Local-energy lower bounds in the ¹S sector of Mu⁻ (e⁻, e⁻, μ⁺)

Particles 1 and 2 are electrons of mass 1, and 3 is an antimuon of mass 206.8, idealized as nonrelativistic point charges in continuous space. With ħ, e and the electron's mass set to 1,
H = p₁²/2 + p₂²/2 + p₃²/413.6 − 1/r₁ − 1/r₂ + 1/r₁₂,
where r₁ and r₂ are measured from particle 3 and p₃ = −p₁ − p₂.
The ¹S sector has L = 0, even parity and symmetry in the positions of 1 and 2. Its continuum starts at E∞ = −0.49759384…, the 1s energy of (e⁻, μ⁺), whose reduced mass is about 0.9952. Bound the bottom E₁ of its spectrum from below without knowing any higher level, with gaps relative to |E∞|.

Bounds and the final range are rounded outwards (lower ends down, upper ends up). Gaps come from the printed numbers.

Barta's inequality. Take φ = exp(−S), which needn't be normalizable. Writing ψ = φf gives ⟨H⟩ = ∫ |φ|² Σᵢ|∇ᵢf|²/(2mᵢ) + ⟨Hφ/φ⟩, so E₁ is at least the infimum of the local energy Hφ/φ = V + Σᵢ(ΔᵢS − |∇ᵢS|²)/(2mᵢ). The poles of the potential V cancel if S's slope in each distance is exactly that pair's reduced mass times its attraction, here (1034/1039) × 1 and −0.5 × 1. That gives S₀ ≈ 0.995188r₁ + 0.995188r₂ − 0.5r₁₂ and, with θᵢ the angle at particle i,
Hφ/φ ≈ −1.245 + 0.498 cos θ₁ + 0.498 cos θ₂ − 0.005 cos θ₃.
This is least on a straight line, since a stationary triangle would need all three cosines' coefficients to share a strict sign. With particle 1, 2 or 3 in the middle it is −1.250, −1.250 or −0.244, so E₁ ≥ −1.25. Dropping the repulsion and p₃² gives −1, which is better. From above, 154 Hylleraas terms give E₁ ≤ −0.52505.

Cubic corrections. Take S = S₀ + P/(ℓ² + r₁² + r₂²) with ℓ = 3, where the cubic P leaves those slopes unchanged wherever two particles meet. Hφ/φ is concave in P, so the best P solves a convex problem. Its terms were dropped one at a time, always the one least missed on a sample of triangles. The table admits them in the reverse order, and gives the best bound so far:
term added | E₁ ≥ | gap/|E∞|
(r₁ + r₂)(r₁r₂ − r₁₂²) | −1.25 | 1.5
r₁₂² | −1.015 | 0.98
(r₁³ + r₂³) | −0.827 | 0.61
r₁₂³ | −0.815 | 0.58
[r₁r₂(r₁ + r₂ − r₁₂) + r₁₂(r₁² + r₂²)/2] | −0.734 | 0.42
(r₁² + r₂²) | −0.705 | 0.36
With all the terms, ℓ = 0.4 gives −0.812, ℓ = 1 gives −0.763 and ℓ = 8 gives −0.808.

Certificates. Clearing denominators turns Hφ/φ − E into a polynomial of degree 11, and its Bernstein coefficients are checked to be nonnegative on boxes of size and shape that cover all triangles, however large. With P's coefficients rounded, which can cost a little,
P = 0.49r₁₂² − 0.25(r₁ + r₂)(r₁r₂ − r₁₂²) proves E₁ ≥ −1.016;
P = 0.88r₁₂² − 0.36(r₁³ + r₂³) − 0.12(r₁ + r₂)(r₁r₂ − r₁₂²) proves E₁ ≥ −0.827;
P = 0.79(r₁² + r₂²) + 0.51r₁₂² − 0.71(r₁³ + r₂³) − 0.28r₁₂³ − 0.46(r₁ + r₂)(r₁r₂ − r₁₂²) + 0.51[r₁r₂(r₁ + r₂ − r₁₂) + r₁₂(r₁² + r₂²)/2] proves E₁ ≥ −0.711. On a few triangles, the local energy of S₀ compares as follows with that for the last P, whose three parts use the unrounded slopes:
r₁, r₂, r₁₂ | Hφ/φ for S₀ | S's three slopes | V | terms linear in S | quadratic term | Hφ/φ
1, 2, 1 | −1.25 | 0.984, 0.705, −0.272 | −0.50 | 0.78 | −0.89 | −0.61
1, 5, 4 | −1.25 | 1.03, 0.295, −0.0200 | −0.95 | 1.06 | −0.60 | −0.49
2, 3, 4 | −0.47 | 0.917, 0.617, −0.0775 | −0.583 | 0.437 | −0.529 | −0.675
2, 10, 10 | −0.71 | 1.10, 0.250, −0.0317 | −0.500 | 0.553 | −0.627 | −0.574
3, 4, 5 | −0.55 | 0.795, 0.510, −0.0131 | −0.38 | 0.22 | −0.44 | −0.60
4, 5, 1 | −1.25 | 0.786, 0.516, −0.326 | 0.55 | −0.32 | −0.64 | −0.41

What holds the cubic bound down at ℓ = 3. The dual optimum (uncertified) is a distribution over the triangles where Hφ/φ is least, here with r₁ ≤ r₂. Each row merges nearby triangles and shows the heaviest:
weight | r₁, r₂, r₁₂
56% | 2.23, 2.23, 3.91
14% | 0.852, 0.852, ≈ 0 (flat)
10% | infinitely large, as 1.00 : 1.00 : ≈ 0 (flat)
10% | infinitely large, as ≈ 0 : 1.00 : 1.00 (flat)
10% | ≈ 0, 1.99, 1.99 (flat)
< 1% | all others

Higher degrees. Take S = S₀ + P/(ℓ² + r₁² + r₂²)ⁿ, with P of degree 2n + 1 and ℓ from a coarse scan:
n | coefficients | ℓ | E₁ ≥ | gap/|E∞| | seconds
1 | 6 | 3 | −0.705 | 0.36 | 0.7
2 | 23 | 3 | −0.5613 | 0.073 | 2
3 | 55 | 2 | −0.5352 | 0.020 | 10
4 | 106 | 2 | −0.52736 | 0.0046 | 40
So −0.52736 ≤ E₁ ≤ −0.52505. The binding energy lies between 0.02745 and 0.02977.